Ground-state bootstrap of a soft mode with two components

On the whole of ℝ², with ħ = 1, H = ½(p_x² + p_y²) + V and
  V = 3(x² + y²) − 0.25(x² + y²)² + 0.5(x² + y²)³ + 0.25(x³ − 3xy²).
Bound the ground energy E₀ on both sides.

Bounds, including derived ones, are rounded outwards (lower ones down, upper ones up). Widths, growth factors and percentages come from the printed numbers, and keep two significant digits.

Expanded, V = 0.5x⁶ + 1.5x⁴y² + 1.5x²y⁴ + 0.5y⁶ − 0.25x⁴ − 0.5x²y² − 0.25y⁴ + 0.25x³ − 0.75xy² + 3x² + 3y². The ground state is invariant under y → −y. The partial derivatives of V are
  V_x = 3x⁵ + 6x³y² + 3xy⁴ − x³ − xy² + 0.75x² − 0.75y² + 6x
  V_y = 3x⁴y + 6x²y³ + 3y⁵ − x²y − y³ − 1.5xy + 6y
Stationarity, ⟨[H, O]⟩ = 0, gives
  O = xp_x: ⟨p_x²⟩ = 3⟨x⁶⟩ + 6⟨x⁴y²⟩ + 3⟨x²y⁴⟩ − ⟨x⁴⟩ − ⟨x²y²⟩ + 0.75⟨x³⟩ − 0.75⟨xy²⟩ + 6⟨x²⟩
  O = yp_y: ⟨p_y²⟩ = 3⟨x⁴y²⟩ + 6⟨x²y⁴⟩ + 3⟨y⁶⟩ − ⟨x²y²⟩ − ⟨y⁴⟩ − 1.5⟨xy²⟩ + 6⟨y²⟩
  O = p_x: 3⟨x⁵⟩ + 6⟨x³y²⟩ + 3⟨xy⁴⟩ − ⟨x³⟩ − ⟨xy²⟩ + 0.75⟨x²⟩ − 0.75⟨y²⟩ + 6⟨x⟩ = 0
So E₀ = ⟨ε⟩, with ε = 2x⁶ + 6x⁴y² + 6x²y⁴ + 2y⁶ − 0.75x⁴ − 1.5x²y² − 0.75y⁴ + 0.625x³ − 1.875xy² + 6x² + 6y².

Every state has ⟨O†O⟩ ≥ 0, and the ground state also has ⟨O†[H, O]⟩ ≥ 0, as O cannot lower its energy. For O = ∂_x + W, with a polynomial W, these are ⟨P⟩ ≥ 0 and ⟨N⟩ ≥ 0, where
  P = xV_x + W² − W_x, N = ½V_xx − 2WV_x + 0.5|∇W|², and likewise in the other variables.

From below:
  O = ∂_x + 2.5x + 0.09x² − 0.09y² + 0.19x³ + 0.19xy²: P₁ = 3.0361x⁶ + 6.0722x⁴y² + 3.0361x²y⁴ + 0.0342x⁵ − 0.0342xy⁴ − 0.0419x⁴ − 0.0662x²y² + 0.0081y⁴ + 1.2x³ − 1.2xy² + 11.68x² − 0.19y² − 0.18x − 2.5
  O = ∂_y + 2.5y − 0.19xy + 0.19x²y + 0.19y³: P₂ = 3.0361x⁴y² + 6.0722x²y⁴ + 3.0361y⁶ − 0.0722x³y² − 0.0722xy⁴ − 0.0139x²y² − 0.05y⁴ − 2.45xy² − 0.19x² + 11.68y² + 0.19x − 2.5
  ε − 0.5P₁ − 0.5P₂ = 0.48195x⁶ + 1.44585x⁴y² + 1.44585x²y⁴ + 0.48195y⁶ − 0.0171x⁵ + 0.0361x³y² + 0.0532xy⁴ − 0.72905x⁴ − 1.45995x²y² − 0.72905y⁴ + 0.025x³ − 0.05xy² + 0.255x² + 0.255y² − 0.005x + 2.5
This equals 2.478 + Σ vᵀGv, where the positive pivots of G's Gaussian elimination show that it is a sum of squares:
  v = (xy², x³, y², x², x, 1), G = [0.44785, 0.438925, 0.0266, 0.0017, −0.354, −0.0097; 0.438925, 0.48195, 0.01635, −0.00855, −0.379, 0.0059; 0.0266, 0.01635, 0.02895, 0.026025, −0.0153, −0.0225; 0.0017, −0.00855, 0.026025, 0.02895, 0.0066, −0.023; −0.354, −0.379, −0.0153, 0.0066, 0.301, −0.0025; −0.0097, 0.0059, −0.0225, −0.023, −0.0025, 0.022], pivots ≈ 0.45, 0.052, 0.026, 0.0044, 5.1×10⁻⁴, 0.0021
  v = (y³, x²y, y), G = [0.48195, 0.499, −0.379; 0.499, 0.568, −0.402; −0.379, −0.402, 0.3], pivots ≈ 0.48, 0.051, 1.7×10⁻⁴
Hence E₀ ≥ 2.478.

From above:
  O = ∂_x + 2.9x: N₃ = −17.4x⁶ − 34.8x⁴y² − 17.4x²y⁴ + 13.3x⁴ + 14.8x²y² + 1.5y⁴ − 4.35x³ + 4.35xy² − 36.3x² − 0.5y² + 0.75x + 7.205
  O = ∂_y + 2.9y: N₄ = −17.4x⁴y² − 34.8x²y⁴ − 17.4y⁶ + 1.5x⁴ + 14.8x²y² + 13.3y⁴ + 8.7xy² − 0.5x² − 36.3y² − 0.75x + 7.205
  −ε − 0.19N₃ − 0.19N₄ = 1.306x⁶ + 3.918x⁴y² + 3.918x²y⁴ + 1.306y⁶ − 2.062x⁴ − 4.124x²y² − 2.062y⁴ + 0.2015x³ − 0.6045xy² + 0.992x² + 0.992y² − 2.7379
This equals −2.75 + Σ vᵀGv:
  v = (xy², x³, x², x, 1), G = [1.874, 1.2775, −0.2297, −1.2955, −0.01565; 1.2775, 1.306, 0, −1.085, 0.00409; −0.2297, 0, 0.108, 0.09666, −0.001676; −1.2955, −1.085, 0.09666, 0.995352, 0; −0.01565, 0.00409, −0.001676, 0, 0.0121], pivots ≈ 1.9, 0.44, 0.023, 0.0014, 0.0081
  v = (y³, x²y, xy, y), G = [1.306, 1.022, 0, −1.031; 1.022, 1.363, 0.2297, −1.029; 0, 0.2297, 0.525, −0.2866; −1.031, −1.029, −0.2866, 0.992], pivots ≈ 1.3, 0.56, 0.43, 0.0014
Hence E₀ ≤ 2.75.

Give weight 1 to x and y and weight 3 to each momentum. Both conditions, for all O up to a total weight, and stationarity, for products of two such O, form a semidefinite program in the moments. Its least and greatest ⟨H⟩ bound E₀, and its duals are checked exactly. The width between the bounds is relative to the zero-point energy, E₀ − min V ≈ 2.53.

constraints | free moments | lower | upper | width | seconds
⟨V⟩ with position moments only | 15 | −0.0001 | none | — | 0.01
weight 3, without ⟨O†[H, O]⟩ ≥ 0 | 14 | 2.491 | none | — | 0.01
weight 3 (12 operators) | 19 | 2.491 | 2.70 | 0.083 | 0.03
weight 4 (21 operators) | 34 | 2.5273 | 2.548 | 0.0082 | 0.07
weight 5 (33 operators) | 52 | 2.534443 | 2.53527 | 3.3×10⁻⁴ | 0.2
weight 6 (51 operators) | 70 | 2.5345104 | 2.534535 | 9.7×10⁻⁶ | 0.6
weight 7 (75 operators) | 97 | 2.53451643 | 2.53451648 | 2.0×10⁻⁸ | 2

Trial states give E₀ ≤ 2.5373 (Hartree product) and E₀ ≤ 2.53451645 (44 oscillator states a variable). The bootstrap's upper bound passes the first at weight 5.

With constraints left out at weight 5, each bound's distance from the opposite end of the best interval, [2.53451643, 2.53451645], grows by the factor in brackets:

restriction | lower | upper
⟨O†O⟩ only without momenta | 2.23 (×4100) | 2.65 (×150)
⟨O†[H, O]⟩ ≥ 0 only to weight 4, stationarity kept | 2.534425 (×1.2) | 2.5404 (×7.8)
⟨O†O⟩ only to weight 4 | 2.5275 (×96) | 2.547 (×17)
no O of weight 5 acts on x | 2.5309 (×49) | 2.5424 (×10)
no O of weight 5 acts on y | 2.5300 (×61) | 2.5435 (×12)

The same constraints bound other means. The further columns are uncertified.

mean of | certified at weight 5 | a loose optimum at weight 3, without ⟨O†[H, O]⟩ ≥ 0 | Hartree product state
x | [−0.00011, 0.00010] | 0 within 10⁻⁴ | 0.0010
x² | [0.18396, 0.18415] | 0.19 | 0.18
y² | [0.18395, 0.18415] | 0.19 | 0.18
x²y² | [0.03236, 0.03250] | 0.036 | 0.034
x⁴ | [0.09713, 0.09745] | 0.11 | 0.096
p_x² | [1.36539, 1.36607] | 1.32 | 1.37

The variance of y is at least 0.183, so the dipole sum rule makes its polarizability at least 4 × 0.183² ≥ 0.133. A Gaussian with variances 0.18 and 0.18 gives E₀ ≤ 2.54406, above the best upper bound by 0.38% of the zero-point energy. The harmonic approximation min V + ½Σω, with min V ≈ 0 and ω ≈ 2.449, 2.449, gives 2.449, which is provably too low.